Gap at charge neutrality of a Dirac cone in a rectangular superlattice with plane group p2mg

In the infinite plane, H = σ·p + U + mσz with p = −i∇ and

U = −0.8 C₂
m = 0.2 − C₁
C₁ = sin x sin y
C₂ = cos 2x cos y

The coordinates are the phases of the reciprocal basis vectors b₁ and b₂, the second anticlockwise of the first, and energies are in units of ħ|b₁| times the cone's velocity. Reciprocal vectors G = (h, j) have integer entries, and |G|² = h² + 2j². Number the bands in order as …, −1, 1, …, continuing from the bare cones. Bound Δ = min E₁(k) − max E₋₁(k).

Bounds, including those on ‖W‖ and |k| below, are rounded outwards (lower ones down, upper ones up). Percentages and bounds on Δ come from the printed numbers.

Subdivision bounds the two entries of W = U + mσz: −1.09 ≤ 0.2 − C₁ − 0.8 C₂ ≤ 1.49 and −1.49 ≤ −0.2 + C₁ − 0.8 C₂ ≤ 1.09. So ‖W‖ ≤ 1.49.

H has no lowest level, so a truncated matrix A gives no bound by itself. In the window |E| < 0.74, and for |k| ≤ 0.867, an omitted wave keeps a margin d = |G| − 0.867 − 1.49 − 0.74. If every d is positive, the omitted block of H − E has an inverse between ±1/d, even while W is being switched on. So by the Schur complement, with N states kept, bands −1 and 1 lie between levels N/2 and N/2 + 1 of A − R and the same levels of A + R, where R = Σ W|p⟩⟨p|W/d over the omitted states. A bound counts only if it falls inside the window. Where a coarse search puts the edges:

states | least d | E₋₁ at Γ, in A | certified | E₁ at Γ, in A | certified
22 | (√6 − 0.867) − 2.23 ≈ −0.65 | −0.1706 | no bound | 0.1706 | no bound
46 | (√11 − 0.867) − 2.23 ≈ 0.22 | −0.1627 | [−0.182, −0.142] | 0.1627 | [0.142, 0.182]
94 | (√22 − 0.867) − 2.23 ≈ 1.59 | −0.1629 | [−0.1636, −0.1621] | 0.1629 | [0.1621, 0.1636]
170 | (√38 − 0.867) − 2.23 ≈ 3.07 | −0.16280 | [−0.16281, −0.16278] | 0.16280 | [0.16278, 0.16281]

In A, E₋₁ is too low with 22 or 94 states and too high with 46 states, and E₁ is too low with 46 states and too high with 22 or 94 states. The lattice's symmetries, with the spin turned to match and time reversed for each reflection, leave 1/4 of the zone, a quadrilateral with corners Γ = (0, 0), X = (1/2, 0), Y = (0, 1/2) and S = (1/2, 1/2).

k | bare cones | E₋₁ | E₁
Γ | 0, 0 | [−0.163, −0.162] | [0.162, 0.163]
X | −0.50, 0.50 | [−0.492, −0.491] | [0.491, 0.492]
Y | −0.71, 0.71 | [−0.609, −0.607] | [0.607, 0.609]
S | −0.87, 0.87 | [−0.644, −0.643] | [0.643, 0.644]

A is affine in k. On a triangle, the top Ritz value of A + R in the centre's states up to band −1 is convex, and so greatest at a corner. Six triangles give E₋₁ ≤ −0.093:

corners | top Ritz value there
Γ, (0, 1/4), (1/4, 1/4) | −0.093, −0.325, −0.387
Γ, (1/4, 0), (1/4, 1/4) | −0.105, −0.252, −0.372
(0, 1/4), Y, (1/4, 1/4) | −0.338, −0.592, −0.373
(1/4, 0), X, (1/4, 1/4) | −0.269, −0.465, −0.347
(1/4, 1/4), Y, S | −0.397, −0.558, −0.596
(1/4, 1/4), X, S | −0.398, −0.391, −0.585

For E₁, add to A − R a large multiple of the projector on the centre's states up to band −1. By its rank, the least eigenvalue is still at most the level that bounds E₁. That is concave, and so least at a corner. Six triangles give E₁ ≥ 0.093:

corners | least eigenvalue there
Γ, (0, 1/4), (1/4, 1/4) | 0.093, 0.325, 0.387
Γ, (1/4, 0), (1/4, 1/4) | 0.105, 0.252, 0.372
(0, 1/4), Y, (1/4, 1/4) | 0.338, 0.592, 0.373
(1/4, 0), X, (1/4, 1/4) | 0.269, 0.464, 0.347
(1/4, 1/4), Y, S | 0.397, 0.558, 0.596
(1/4, 1/4), X, S | 0.398, 0.390, 0.584

Conversely, E₋₁ ≥ −0.16281 at Γ and E₁ ≤ 0.16281 there too, so Δ ≤ 0.32562. The slack is the distance to that, as a share of its size. Now bisect the worst cell repeatedly, each half keeping its parent's bound if that is better.

triangles | max E₋₁ ≤ | min E₁ ≥ | Δ ≥ | slack | time
6 + 6 | −0.093 | 0.093 | 0.186 | 43% | 0.5 s
24 + 24 | −0.16247 | 0.16247 | 0.32494 | 0.21% | 2.4 s

So 0.32494 ≤ Δ ≤ 0.32562. Discarding the cells whose bounds rule them out puts the maximum within 0.023 of Γ and the minimum within 0.023 of Γ, up to symmetry.